7 to 44 fermions held together by springs and Coulomb repulsion in two dimensions

N identical fermions move in the two-dimensional continuum at zero total momentum, with H = Σpᵢ²/2m + Σv(rᵢⱼ) over all pairs and v(r) = r² + 3/r. Units are ħ = m = 1. They have four spin states. Bound the bottom E of the spectrum when these hold 2 + 2 + 2 + 1, 4 + 4 + 1 + 1, 7 + 6 + 5 + 4 or 15 + 14 + 11 + 4 particles.

Bounds are rounded outwards (lower ones down, upper ones up). Gaps come from the printed numbers.

Pairs. At zero total momentum H is the sum over pairs of ap² + v with a = 2/N (Hall–Post), so an even pair is above that operator's lowest even level, and an odd pair above its lowest odd one. Even pairs outnumber odd ones by at most Σ(column − row) over the Young diagram whose columns are the spin populations.
Stars. H is also half the sum, over each choice of a central particle, of the others moving independently around it in ap² + v with a = 1/(N − 1) (Lévy-Leblond). They must fill its levels by Pauli's rule. Let Fₙ be the sum of the lowest n states; labels such as 1p count the levels within a partial wave. A spin state with n particles then contributes [(N − n)Fₙ + nFₙ₋₁]/2.
Upper bounds come from determinants of oscillator orbitals, the lowest being exp(−r²/2s), filled in the order x, y, xx, xy, …. With Q quanta, their internal kinetic energy is (Q + (N − 1))/2s, and their potential energy is a sum of Talmi integrals Iₖ, the means of v in the densities r²ᵏ exp(−r²/2s). As v is convex in r², any tangent α + λr² lies below it, and that solvable problem bounds E from the same side (envelope theory).

N = 2 + 2 + 2 + 1. At a = 2/7 the even and odd levels are at least 4.841 and 5.078. The diagram gives 6, so on average at least 7.5 of the 21 pairs are odd, and E ≥ 13.5 × 4.841 + 7.5 × 5.078 ≥ 103.4. At a = 1/6 the lowest states are at or above 4.629 (1s) and 4.766 (1p ×2), so E ≥ 7.5 F₂ + 6 F₁ = 7.5 × 9.395 + 6 × 4.629 ≥ 98.2. The determinant has Q = 3 and ⟨H⟩ = 4.5/s + (51/4)I₀ + 6I₁ + (9/4)I₂. At s = 0.696, I₀, I₁, … ≈ 5.899, 5.037, 5.866, so ⟨H⟩ ≈ 6.5 + 118.6 and E ≤ 125.1. The tangent at r = 1.26 has α ≈ 3.571 and λ ≈ 0.2501, so E ≥ 21α + 9√(14λ) ≥ 91.8.

N = 4 + 4 + 1 + 1. At a = 1/5 the even and odd levels are at least 4.695 and 4.859. The diagram gives −3, so at least 24 of the 45 pairs are odd, and E ≥ 21 × 4.695 + 24 × 4.859 ≥ 215.2. At a = 1/9 the lowest states are at or above 4.503 (1s), 4.593 (1p ×2) and 4.839 (1d ×2), so E ≥ 6 F₄ + 4 F₃ + 9 F₁ = 6 × 18.528 + 4 × 13.689 + 9 × 4.503 ≥ 206.4. The determinant has Q = 8 and ⟨H⟩ = 8.5/s + (1161/64)I₀ + (335/16)I₁ + (11/32)I₂ + (63/16)I₃ + (105/64)I₄. At s = 0.547, I₀, I₁, … ≈ 6.178, 4.730, 5.188, 5.965, 6.860, so ⟨H⟩ ≈ 15.54 + 247.63 and E ≤ 263.2. The tangent at r = 1.27 has α ≈ 3.543 and λ ≈ 0.2677, so E ≥ 45α + 17√(20λ) ≥ 198.7.

N = 7 + 6 + 5 + 4. At a = 1/11 the even and odd levels are at least 4.449 and 4.522. The diagram gives −24, so on average at least 127.5 of the 231 pairs are odd, and E ≥ 103.5 × 4.449 + 127.5 × 4.522 ≥ 1037. At a = 1/21 the lowest states are at or above 4.306 (1s), 4.344 (1p ×2), 4.454 (1d ×2) and 4.623 (1f ×2), so E ≥ 7.5 F₇ + 11.5 F₆ + 11.5 F₅ + 11.5 F₄ + 2 F₃ = 7.5 × 31.148 + 11.5 × 26.525 + 11.5 × 21.902 + 11.5 × 17.448 + 2 × 12.994 ≥ 1017. The determinant has Q = 29 and ⟨H⟩ = 25/s + (4541/64)I₀ + (3075/32)I₁ − (203/32)I₂ + (967/16)I₃ − (319/64)I₄ + (475/32)I₅. At s = 0.418, I₀, I₁, … ≈ 6.652, 4.580, 4.689, 5.161, 5.770, 6.447, so ⟨H⟩ ≈ 60 + 1261 and E ≤ 1321. The tangent at r = 1.24 has α ≈ 3.629 and λ ≈ 0.2133, so E ≥ 231α + 50√(44λ) ≥ 991.

N = 15 + 14 + 11 + 4. At a = 1/22 the even and odd levels are at least 4.298 and 4.334. The diagram gives −209, so on average at least 577.5 of the 946 pairs are odd, and E ≥ 368.5 × 4.298 + 577.5 × 4.334 ≥ 4086. At a = 1/43 the lowest states are at or above 4.194 (1s), 4.212 (1p ×2), 4.266 (1d ×2), 4.352 (1f ×2), 4.468 (1g ×2), 4.608 (1h ×2), 4.727 (2s), 4.747 (2p ×2) and 4.769 (1i ×2), so E ≥ 14.5 F₁₅ + 22.5 F₁₄ + 7 F₁₃ + 16.5 F₁₁ + 5.5 F₁₀ + 20 F₄ + 2 F₃ = 14.5 × 66.996 + 22.5 × 62.227 + 7 × 57.480 + 16.5 × 48.006 + 5.5 × 43.398 + 20 × 16.884 + 2 × 12.618 ≥ 4167. The determinant has Q = 104 and ⟨H⟩ = 73.5/s + ⟨V⟩. At s = 0.291, ⟨H⟩ ≈ 253 + 5149 and E ≤ 5402. The tangent at r = 1.24 has α ≈ 3.629 and λ ≈ 0.2133, so E ≥ 946α + 147√(88λ) ≥ 4069.

Summary. The first bound puts every pair in the even level. The gap is between the best lower bound and the upper one, relative to the trial state's kinetic energy.
N | no Pauli rule | parity | stars | envelope | upper bound | gap
2 + 2 + 2 + 1 | 101.6 | 103.4 | 98.2 | 91.8 | 125.1 | 334% (parity)
4 + 4 + 1 + 1 | 211.2 | 215.2 | 206.4 | 198.7 | 263.2 | 309% (parity)
7 + 6 + 5 + 4 | 1027 | 1037 | 1017 | 991 | 1321 | 473% (parity)
15 + 14 + 11 + 4 | 4065 | 4086 | 4167 | 4069 | 5402 | 488% (stars)